A lower bound from overlapping impurity models for a C₁₄H₁₄ dianion with one hexagon in the Hubbard model

The neutral parent is C₁₄H₁₄, with the SMILES C=CC(=C)C(C=C)=C1C=CC(=C)C=C1. Its 14 carbons, numbered in that order, have one π orbital each, and the 14 bonds are 1–2–3–4, 5–6–7, 8–9–10–11–12, 13–14, 3–5, 5–8, 8–14 and 11–13. The Hamiltonian is H = −t Σ hᵢⱼ + U Σ nᵢ↑nᵢ↓, where hᵢⱼ = Σσ (c†ᵢσ cⱼσ + h.c.) hops along a bond. Here t = 1 and U = 2, so energies are in units of t.

We bound E₀, the lowest energy of this finite lattice model with 16 π electrons, by writing H as small impurity models plus free electrons.

Bounds are rounded outwards (lower ones down, upper ones up). Gaps and their percentages come from the printed numbers.

The Hückel levels are ±2.307, ±1.950, ±1.442, ±1.138, ±1, ±0.679 and ±0.199, so 16 free electrons close a shell below a gap of 0.480. The best determinant found, which breaks spin symmetry with |n↑ − n↓| up to 0.48, gives −7.791 and a matrix-product state of bond dimension 320 gives E₀ ≤ −8.731. The difference, 0.940, serves as the correlation energy.

Let P be the spin-summed density matrix of free electrons at a temperature τ. For τ = 0.5, the best of seven tried for single atoms, the chemical potential is 0.37 and the occupations, each rounded from its full value, are 1.99, 1.98, 1.95, 1.91, 1.88, 1.78, 1.52, 1.17, 0.70, 0.44, 0.35, 0.21, 0.08 and 0.04. In P, atom i is tied to just one other orbital, its bath fᵢ ∝ Σ Pᵢⱼcⱼ over j ≠ i. Since 2n↑n↓ = (n − 1)² + (n − 1), we take from H, for each atom, the two-orbital piece (nᵢ − 1)² − vΣσ(c†ᵢσfᵢσ + h.c.) + a(nᵢ − 1) + b(Σσ f†ᵢσfᵢσ − 1), with fᵢ normalized. What remains has no interaction, and the lowest energies of all the parts add up to a lower bound, although the fᵢ overlap. A piece's lowest energy is taken over all electron numbers. Below, fᵢ is row i of 100P, rounded and without its smallest entries, for the first of the equivalent atoms; v, a and b are tuned; and the slack is the piece's mean in the symmetry-averaged trial state less its bound.

atoms | fᵢ ∝ | v | a | b | energy ≥ | slack
1 | 64c₂ − 10c₄ − 7c₃ − 7c₅ | 0.38 | −0.8 | −0.24 | −0.4628 | 0.070
2 | 64c₁ + 47c₃ − 7c₄ − 6c₆ − 5c₈ − 4c₅ | 0.52 | −0.71 | −0.38 | −0.6728 | 0.087
3 | 57c₄ + 47c₂ + 44c₅ − 7c₁ − 7c₇ − 5c₉ − 5c₁₄ − 4c₆ − 3c₈ | 0.59 | −0.73 | −0.46 | −0.7941 | 0.069
4 | 57c₃ − 10c₁ − 7c₂ − 7c₅ − 7c₆ − 6c₈ + 3c₇ | 0.32 | −0.85 | −0.19 | −0.3834 | 0.071
5 | 49c₆ + 44c₃ + 44c₈ − 9c₇ − 7c₁ − 7c₄ − 5c₉ − 5c₁₀ − 5c₁₃ − 5c₁₄ − 4c₂ + 3c₁₁ | 0.5 | −0.84 | −0.36 | −0.6636 | 0.067
6 | 63c₇ + 49c₅ − 7c₄ − 6c₂ − 6c₉ − 6c₁₄ − 4c₃ − 4c₈ | 0.6 | −0.66 | −0.34 | −0.8176 | 0.051
7 | 63c₆ − 9c₅ − 7c₃ − 7c₈ + 3c₄ | 0.38 | −0.85 | −0.24 | −0.4733 | 0.047
8 | 50c₉ + 50c₁₄ + 44c₅ − 12c₁₁ − 7c₇ − 6c₄ − 5c₂ − 5c₁₀ + 5c₁₂ − 5c₁₃ − 4c₆ − 3c₃ | 0.56 | −0.7 | −0.43 | −0.7392 | 0.053
9, 14 | 58c₁₀ + 50c₈ − 14c₁₃ − 7c₁₂ − 6c₆ − 5c₃ − 5c₅ − 4c₁₁ − 3c₁₄ | 0.55 | −0.67 | −0.43 | −0.7186 | 0.052
10, 13 | 58c₉ + 48c₁₁ − 14c₁₄ − 8c₁₂ − 5c₅ − 5c₈ | 0.51 | −0.69 | −0.38 | −0.6526 | 0.055
11 | 55c₁₂ + 48c₁₀ + 48c₁₃ − 12c₈ − 4c₉ − 4c₁₄ + 3c₅ | 0.68 | −0.73 | −0.56 | −0.9539 | 0.047
12 | 55c₁₁ − 8c₁₀ − 8c₁₃ − 7c₉ − 7c₁₄ + 5c₈ | 0.31 | −0.9 | −0.19 | −0.3873 | 0.055

The 14 pieces add up to at least −9.0904. H's one-body matrix less theirs has eigenvalues e = −0.0143, 0.4756, 0.8294, 1.0012, 1.0095, 1.0274, 1.0289, 1.0309, 1.0365, 1.0538, 1.2199, 1.5045, 1.9750 and 2.3216, and the remainder is Σ e(n − 1) over those orbitals, plus (U/2)(16 − 14) = 2. With 16 electrons Σ e(n − 1) is at least −2.723, so E₀ ≥ 2 − 2.723 − 9.0904 = −9.8134. The 14 pieces' slacks add up to 0.831, which is 77% of the 1.0824 between this and the upper bound. The pieces take so much hopping that the gap at the Fermi level shrinks from 0.480 to 0.0056 in the remainder.

With P unrounded, τ sets how far the baths reach. A piece can also be a bond with its baths (orthogonalized to it and each other), any one-body terms and tuned shares of U. Each bound is found and verified in about 0.3 s for atoms and 1.1 s for bonds, and gaps are shares of the correlation energy.

τ | neighbours' share of Σ Pᵢⱼ², i ≠ j | E₀ ≥ from 14 atoms | gap | E₀ ≥ from 14 bonds | gap
0.1 | 84% | −10.161 | 152% | −9.113 | 41%
0.2 | 88% | −9.917 | 126% | −9.126 | 42%
0.3 | 91% | −9.820 | 116% | −9.119 | 41%
0.5 | 95% | −9.796 | 113% | −9.122 | 42%
0.7 | 97% | −9.865 | 121% | −9.139 | 43%
1 | 99% | −9.981 | 133% | −9.170 | 47%
2 | 99.8% | −10.147 | 151% | −9.240 | 54%

At τ = 0.1, the 18 connected triples with their baths (up to six orbitals, 55 s) give E₀ ≥ −8.866, a gap of 14%. Without baths, the bounds and gaps are −13.033 (458%) for atoms, −11.257 (269%) for bonds, −10.078 (143%) for triples and −9.385 (70%) for connected sets of four. At best, −8.866 ≤ E₀ ≤ −8.731. At other U, the best of those temperatures give:

U | best determinant | E₀ ≤ | τ | E₀ ≥ from atoms | gap | τ | E₀ ≥ from bonds | gap
0.5 | −14.705 | −14.766 | 0.1 | −14.893 | 208% | 0.1 | −14.798 | 52%
1 | −12.387 | −12.632 | 0.1 | −13.075 | 181% | 0.1 | −12.738 | 43%
4 | −0.102 | −2.141 | 0.7 | −4.239 | 103% | 1 | −2.966 | 40%
8 | 10.491 | 8.325 | 1 | 5.056 | 151% | 1 | 6.997 | 61%